The low levels of He₂H₉¹²⁺ as a centred octagonal bipyramid

Nucleus 1 (charge 1) is at (0,0,0); nuclei 2–9 (charge 1) are at height z = 0, 3 from the z axis, at azimuths 0°, 45°, …, 315°; nucleus 10 (charge 2) is at (0,0,3.6); nucleus 11 (charge 2) is at (0,0,−3.6). They are held fixed. An electron in ℝ³, at distances r₁, …, r₁₁ from them, has H = −½Δ − 1/r₁ − … − 1/r₉ − 2/r₁₀ − 2/r₁₁ in atomic units. Which levels lie below −3.30245, and in what order?

Bounds are rounded outwards (lower ones down, upper ones up). Gaps come from the printed bounds.

The point group D₈h makes the sites within {2–9} and {10,11} equivalent. Its 14 symmetry sectors are named here by a function that belongs to each, about the centroid, (s) being the invariant one and φ the azimuth; (x,y), (xy), (xz), (xyz), (cos 3φ) and (z cos 3φ) are 2-fold. The second level of (s) is called 2(s). One s orbital on each of the 11 sites spans 3×(s), (x,y), (z), (xy), (cos 3φ) and (cos 4φ), and the 33 p orbitals span 2×(s), 4×(x,y), 3×(z), 2×(xy), 2×(xz), (xyz), 2×(cos 3φ), (z cos 3φ), (cos 4φ), (sin 4φ), (z cos 4φ) and (sin 8φ).

The table gives the distances Rᵢⱼ and, from their unrounded values, the potential of the other charges Zⱼ and ⟨H⟩ (rounded up) in each nucleus's own 1s orbital.
site | to 1 | to 2–9 | to 10,11 | Σ Zⱼ/Rᵢⱼ | 1s energy
1 | – | 3 (×8) | 3.6 (×2) | 3.78 | −4.24
2 | 3 | 2.30 (×2), 4.24 (×2), 5.54 (×2), 6 | 4.69 (×2) | 3.06 | −3.52
10 | 3.6 | 4.69 (×8) | 7.2 | 2.26 | −4.26

By Birman–Schwinger, the levels below −(2.57)²/2 are as many as the eigenvalues above 2.57 of Σ ZᵢPᵢₙ/n, where Zᵢ is site i's charge and Pᵢₙ projects on its shell n of Sturmians (hydrogen orbitals with exponent 2.57) in the inner product of −½Δ + 3.30245. Past shell N, replacing 1/n by 0 can only lower that count, and by 1/(N+1) only raise it. The larger count is finite once 13/(N+1) < 2.57, from N = 5 on. Interval arithmetic gives these numbers of levels in each sector, and of states in all:
N | (s) | (x,y) | (z) | (xy) | others | states | time
2 | ≥0 | ≥0 | ≥0 | ≥0 | ≥0 | ≥0 | 10 ms
3 | ≥0 | ≥0 | ≥0 | ≥0 | ≥0 | ≥0 | 10 ms
4 | ≥0 | ≥0 | ≥0 | ≥0 | ≥0 | ≥0 | 10 ms
6 | 1–5 | 0–3 | 0–3 | 0–1 | 0–3 | 1–21 | 60 ms
8 | 3 | 1 | 1–2 | 0–1 | 0–1 | 6–11 | 0.1 s
12 | 3 | 1 | 2 | 1 | 0 | 9 | 0.8 s
So exactly 9 states, not counting spin, lie below −3.30245.

Moving the exponent from 2.57 until a count changes encloses each level E.
level | N=4 (0.1 s) | N=8 (0.2 s) | N=15 (2.3 s) | functions | last gap/(−E)
1(s) | [−8.83, −2.72] | [−5.25, −4.23] | [−4.42, −4.29] | 600 | 3%
2(s) | [−5.85, −2.10] | [−4.31, −3.49] | [−4.27, −4.11] | 600 | 4%
3(s) | [−5.79, −1.76] | [−3.74, −3.36] | [−3.649, −3.626] | 600 | 0.6%
1(x,y) | [−5.84, −2.14] | [−3.89, −3.68] | [−3.836, −3.824] | 930 | 0.3%
1(z) | [−8.83, −2.27] | [−5.25, −3.61] | [−4.42, −4.14] | 524 | 7%
2(z) | [−5.13, −1.72] | [−3.55, −3.15] | [−3.472, −3.433] | 524 | 1%
1(xy) | [−5.82, −1.69] | [−3.63, −3.21] | [−3.527, −3.507] | 916 | 0.6%
Of 17 pairs of levels in different sectors, these columns order 0, 5 and 15. N = 15 proves (1(s), 1(z), 2(s), not fully ordered) < 1(x,y) < 3(s) < 1(xy) < 2(z).

The counts are also what Lehmann's method needs. If (H−λ)(H+3.30245) is negative on the span of m independent trial functions of a sector, the top m of its counted levels lie above λ. With Ritz's upper bounds, even-tempered s, p, d and f Gaussians of that symmetry give
1(s) in [−4.326798, −4.326734], 2(s) in [−4.234345, −4.234285] and 3(s) in [−3.64096, −3.64078] (180 functions, 36 s);
1(z) in [−4.289368, −4.289304] and 2(z) in [−3.45684, −3.45612] (113 functions, 23 s).
Taking the better of each pair of bounds, 1(s) < 1(z) < 2(s) < 1(x,y) < 3(s) < 1(xy) < 2(z).

The first excitation, to 1(z), costs between 0.0373 and 0.0375.

With all lengths times 0.5, N = 15 gives 1(s) in [−7.8788, −7.8739], 1(z) in [−6.793, −6.753], 2(s) in [−6.400, −6.338], 1(x,y) in [−6.7022, −6.6967], 3(s) in [−5.691, −5.680], 1(xy) in [−5.6258, −5.6173] and 2(z) in [−5.117, −5.064]. So on the way 2(s) crosses 1(x,y).